Cutting a Möbius ladder with 4 rungs into fragments: lower bounds in the attractive Hubbard model

The eight sites have one orbital each, and the 12 bonds are 1–2–…–8, 1–5, 1–8, 2–6, 3–7 and 4–8. The Hamiltonian is H = −t Σ hᵢⱼ + U Σ nᵢ↑nᵢ↓, where hᵢⱼ = Σσ (c†ᵢσ cⱼσ + h.c.) hops along a bond. Here t = 1 and U = −2, so energies are in units of t.

We bound E₀, the lowest energy of this finite lattice model with eight electrons, using interacting pieces of at most six sites.

Bounds are rounded outwards (lower ones down, upper ones up, after a tiny safety margin that can shift even round values). Gaps and percentages come from the printed numbers.

From above, the best determinant found gives −15.029 and a Lanczos vector of spin 0 over 4900 determinants gives E₀ ≤ −15.698, with a hopping energy of −10.3. For a lower bound, put xᵢ = nᵢ − 1 and qᵢ = xᵢ²/2. Since Σxᵢ = 0, the on-site terms equal −2Σqᵢ, and any multiple μΣxᵢ can be subtracted. If H is cut into pieces, E₀ is at least the sum of their lowest eigenvalues, each taken over all electron numbers N and spins S (Anderson's bound).

Start with the squares. Each term is shared equally among those of the four pieces that contain it. Here μ = 0. Like pieces share a row.

piece | how many | N, S | energy ≥
−(h₁₂ + h₅₆) − (1/2)(h₁₅ + h₂₆) − (q₁ + q₂ + q₅ + q₆) | 4 | 4, 0 | −5.1326

So E₀ ≥ −4×5.1326 = −20.5304.

The next table tunes the shares, then adds a free-electron piece that spans the whole graph (its minimum is −Σ|one-electron levels|), and then lets overlapping pieces trade terms Sᵢ·Sⱼ, xᵢxⱼ and longer hops that cancel in the sum. Each entry has its own tuned μ.

pieces | how many | sites in each | equal | tuned | free piece | trades | gap/hopping energy | seconds
bonds | 12 | 2 | −28.332 | −28.332 | −18.294 | −18.294 | 25% | 0.1
stars (a site and its neighbours) | 8 | 4 | −19.393 | −18.423 | −17.280 | −17.218 | 15% | 0.1
connected triples | 24 | 3 | −21.922 | −21.436 | −17.763 | −17.743 | 20% | 0.2
squares | 4 | 4 | −20.531 | −20.531 | −17.254 | −17.253 | 15% | 0.1
connected sets of four | 44 | 4 | −21.266 | −18.160 | −17.195 | −16.878 | 11% | 1.1
fused squares (joined in pairs where they share a bond) | 4 | 6 | −18.436 | −17.795 | −16.714 | −16.144 | 4.3% | 2.4
bonds with all their neighbours | 12 | 6 | −18.749 | −17.794 | −16.714 | −16.034 | 3.3% | 9.1

For the bonds with all their neighbours, the three steps remove 31%, 35% and 22% of the equal shares' gap.

Here is a whole certificate on the fused squares, with the shares from the column “trades” rounded. Here μ = −0.36. Copies are images under the symmetries of H. A piece's slack is its mean in the symmetry-averaged trial state less its bound.

piece | copies | N, S | energy ≥ | slack
−0.41(h₁₂ + h₂₃ + h₅₆ + h₆₇) + 0.09(h₁₃ + h₁₆ + h₂₅ + h₂₇ + h₃₆ + h₅₇) − 0.21(h₁₅ + h₃₇) − 0.19(h₁₇ + h₃₅) − 0.68h₂₆ − 0.05(q₁ + q₃ + q₅ + q₇) − 1.9(q₂ + q₆) + 0.08(x₁ + x₃ + x₅ + x₇) + 0.1(x₂ + x₆) − 0.15(S₁·S₃ + S₅·S₇) − 0.22(S₁·S₅ + S₃·S₇) + 0.15(S₁·S₇ + S₃·S₅) + 0.44S₂·S₆ | 4 | 6, 0 | −3.698 | 0.109
−0.18(h₁₂ + h₁₄ + h₁₆ + h₁₈ + h₂₃ + h₂₅ + h₂₇ + h₃₄ + h₃₆ + h₃₈ + h₄₅ + h₄₇ + h₅₆ + h₅₈ + h₆₇ + h₇₈) + 0.1(h₁₃ + h₁₅ + h₁₇ + h₂₄ + h₂₆ + h₂₈ + h₃₅ + h₃₇ + h₄₆ + h₄₈ + h₅₇ + h₆₈) + 0.1(x₁ + x₂ + x₃ + x₄ + x₅ + x₆ + x₇ + x₈) | 1 | free | −1.441 | 0.098

So E₀ ≥ −4×3.698 − 1.441 = −16.233. The slacks of all copies add up to 0.534, which is this certificate's gap up to rounding, and 82% of that lies in the piece on {1, 2, 3, 5, 6, 7} and its images. The best entry in the table of all the cuts gives −16.034 ≤ E₀ ≤ −15.698.